Hydrogen in a spherical cavity with a screening cloud: hypervirial bounds

In atomic units, H = −½∇² − 1/r + 1.5 − ½r² acts in the 3D continuum region r < 1, with ψ = 0 at r = 1. The terms after the first two are the potential of a uniform cloud of charge −1 that fills the ball. Use moments of the density to locate E, the second level with ℓ = 0, and its force on the wall at r = R = 1, meaning −∂E/∂R at fixed potential. Levels are counted within that sector.

Bounds, including intermediate ones, are rounded outwards (lower ones down, upper ones up). Gaps come from the printed numbers.

With r = x and e = 2E, u = r × (radial function) obeys −u″ + Qu = eu, where Q = −2/x + 3 − x². Let ∫u² dx = 1 and w = u′(1)². For g(0) = 0, the commutator with g∂ + ∂g gives ⟨Dg⟩ = g(1)w, where Dg = ½g‴ + 2(e − Q)g′ − Q′g. So
  g = x: w = 2e + 2⟨1/x⟩ − 6 + 4⟨x²⟩
  g = x²: w = 4e⟨x⟩ + 6 − 12⟨x⟩ + 6⟨x³⟩
  g = x³: w = 6e⟨x²⟩ + 3 + 10⟨x⟩ − 18⟨x²⟩ + 8⟨x⁴⟩
  g = x⁴: w = 8e⟨x³⟩ + 12⟨x⟩ + 14⟨x²⟩ − 24⟨x³⟩ + 10⟨x⁵⟩
  g = x⁵: w = 10e⟨x⁴⟩ + 30⟨x²⟩ + 18⟨x³⟩ − 30⟨x⁴⟩ + 12⟨x⁶⟩
  g = x⁶: w = 12e⟨x⁵⟩ + 60⟨x³⟩ + 22⟨x⁴⟩ − 36⟨x⁵⟩ + 14⟨x⁷⟩
  g = x⁷: w = 14e⟨x⁶⟩ + 105⟨x⁴⟩ + 26⟨x⁵⟩ − 42⟨x⁶⟩ + 16⟨x⁸⟩
If Dg > 0 inside and g(1) ≤ 0, the two sides have opposite signs, so no level has that e. Dg is linear in e, so checking two energies excludes all between. The windows below are placed knowing the levels, from local-energy bounds.

g = −34x² + 177x³ − 319x⁴ + 242x⁵ − 66x⁶ has g(1) = 0 and
  x·Dg = e(−136x² + 1062x³ − 2552x⁴ + 2420x⁵ − 792x⁶) + 327x − 1650x² − 392x³ + 7848x⁴ − 7296x⁵ − 814x⁶ + 2904x⁷ − 924x⁸.
At e = 15 that is 327x − 3690x² + 15538x³ − 30432x⁴ + 29004x⁵ − 12694x⁶ + 2904x⁷ − 924x⁸, which stays above 1.3x on 0 < x < 1, coming closest near x = 0.27.
At e = 20 that is 327x − 4370x² + 20848x³ − 43192x⁴ + 41104x⁵ − 16654x⁶ + 2904x⁷ − 924x⁸, which stays above 1.8x on 0 < x < 1, coming closest near x = 0.74.
This excludes 15 ≤ e ≤ 20.

g = 6x − 25x² − 221x³ + 1235x⁴ − 2198x⁵ + 1660x⁶ − 457x⁷ has g(1) = 0 and
  x·Dg = e(12x − 100x² − 1326x³ + 9880x⁴ − 21980x⁵ + 19920x⁶ − 6398x⁷) + 12 − 849x + 12910x² − 44648x³ + 30246x⁴ + 52707x⁵ − 59292x⁶ − 7182x⁷ + 23240x⁸ − 7312x⁹.
At e = 23 that is 12 − 573x + 10610x² − 75146x³ + 257486x⁴ − 452833x⁵ + 398868x⁶ − 154336x⁷ + 23240x⁸ − 7312x⁹, which stays above 1.8 on 0 < x < 1, coming closest near x = 0.04.
At e = 27 that is 12 − 525x + 10210x² − 80450x³ + 297006x⁴ − 540753x⁵ + 478548x⁶ − 179928x⁷ + 23240x⁸ − 7312x⁹, which stays above 0.11 on 0 < x < 1, coming closest near x = 0.25.
This excludes 23 ≤ e ≤ 27.

Local-energy bounds show that the second level is the only one between e = 27 and 60, with the next Δ ≈ 48.6 higher. For each degree of g, linear programs extend chains of excluded windows inwards from those two values until the steps become small, each aimed part of the way to the known level and checked exactly. On what is left, any g with g(1) = 1 puts w between the extremes of Dg.
degree | new windows | e ≥ | e ≤ | gap/Δ | w ≥ | w ≤ | seconds
4 | 0 | 27 | 60 | 0.68 | – | – | 0.05
6 | 0 | 27 | 60 | 0.68 | – | – | 0.07
8 | 3 | 30 | 60 | 0.62 | – | – | 0.2
10 | 5 | 34 | 60 | 0.53 | – | – | 0.2
12 | 20 | 35.7 | 37.5 | 0.037 | 73.1 | 77.7 | 0.8
14 | 15 | 35.73 | 36.51 | 0.016 | 73.1 | 75.2 | 0.8
16 | 11 | 35.76 | 36.29 | 0.011 | 73.2 | 74.6 | 0.8
The best of these give 17.88 ≤ E ≤ 18.15, and the force w/(2R³) = w/2 lies between 36.60 and 37.30.

The eigenfunction has e ≈ 35.82, ⟨1/x⟩ ≈ 3.223, ⟨x⟩ ≈ 0.5026 and ⟨x²⟩ ≈ 0.3247 (uncertified), so the first relation reads w ≈ 71.64 + 6.45 − 6.00 + 1.30 ≈ 73.4.